Two fermions and an impurity in a one-dimensional trap

Two identical fermions A of mass 1 and an atom B of mass 6 move on a continuous line, each in a harmonic trap with ħ = ω = 1. Pairs repel by gδ(x − x′), with g(AB) = 1. E is the lowest level of odd parity of the internal motion, without the centre of mass's ½.

Bounds are rounded outwards (lower ones down, upper ones up). Gaps come from the printed numbers.

In mass-scaled coordinates this is a plane oscillator, where a pair of reduced mass μ makes a δ line of strength γ = g√μ: 1√(6/7) = 0.92582 for AB. Each ordering fills a wedge of angle φ, with cos²φ = (1/2) × (6/7)/1² = 3/7 (49.107°) for AAB and cos²φ = (6/7) × (6/7)/6² = 1/49 (81.787°) for ABA. Free levels are 2, 4, 4, 6, 6, 6, 8, 8, …, and hard cores on all three pairs give 1 + 180°/81.787° in ABA, so 2 ≤ E ≤ 3.201.

In the free state with (0, 1) quanta along and across AA, √π V = 2 × 0.92582 × 4/7 ≈ 1.058, so first order estimates 2 + 1.058/√π = 2.597.

Weinstein weakens each line by letting it act on only n Hermite modes. With G their free resolvent, each negative eigenvalue of 1/γ + G(ε) is a level lifted above ε. Take ε = 2.43 and the mode x exp(−x²/2), which leaves 0.93 for the motion across. On one line G = Γ(−0.215)/2Γ(0.285) = −0.8702. Between lines whose directions differ by θ, √π G = Σⱼ C(2j, j) 4⁻ʲ cos²ʲ⁻¹θ (cos²θ − 2j sin²θ)/(2j + 2 − ε):
AB and the other AB, θ = 180° − 81.787°: −√(1/49) × [−1/0.43 − (95/98)/1.57 − (573/19208)/3.57 − 0.000762/5.57 − 1.82×10⁻⁵/7.57 + …], so the whole series gives G = 0.2379.
On the normalized difference of the AB modes, 1/γ + G = 1.0801 − 0.8702 − 0.2379 ≈ −0.028. Of one free level under 2.43, none can stay, so E ≥ 2.43. At 2.48, 0.134 lifts zero of one, too few.

Rayleigh–Ritz with polynomials in each wedge's polar coordinates gives upper bounds. Gaps are relative to the shift from 2, about 0.438.
n | trial functions | lower | upper | gap | time
1 | 4 | 2.437 | 2.484 | 11% | 40 ms
2 | 12 | 2.43811 | 2.43860 | 0.11% | 40 ms
4 | 40 | 2.4381481 | 2.4381546 | 0.0015% | 50 ms
8 | 84 | 2.43815277 | 2.43815373 | 0.00022% | 60 ms
So 2.43815277 ≤ E ≤ 2.43815373.

The same methods enclose the other low levels of this symmetry.
level | free | bounds (lower at n = 8) | all cores hard
second | 4 | [4.152018, 4.152019] | 1 + 180°/49.107° ≈ 4.665 in AAB
third | 4 | [4.398380, 4.398383] | 3 + 180°/81.787° ≈ 5.201 in ABA
fourth | 6 | [6.127939, 6.127941] | 3 + 180°/49.107° ≈ 6.665 in AAB
fifth | 6 | [6.345138, 6.345142] | 5 + 180°/81.787° ≈ 7.201 in ABA
sixth | 6 | [6.424712, 6.424714] | 1 + 540°/81.787° ≈ 7.603 in ABA

Scaling all couplings:
g(AB) | lower at n = 16 | upper
0.1 | 2.0577917 | 2.0577918
0.5 | 2.2545533 | 2.2545534
2 | 2.6709566 | 2.6709573
10 | 3.0658784 | 3.0658815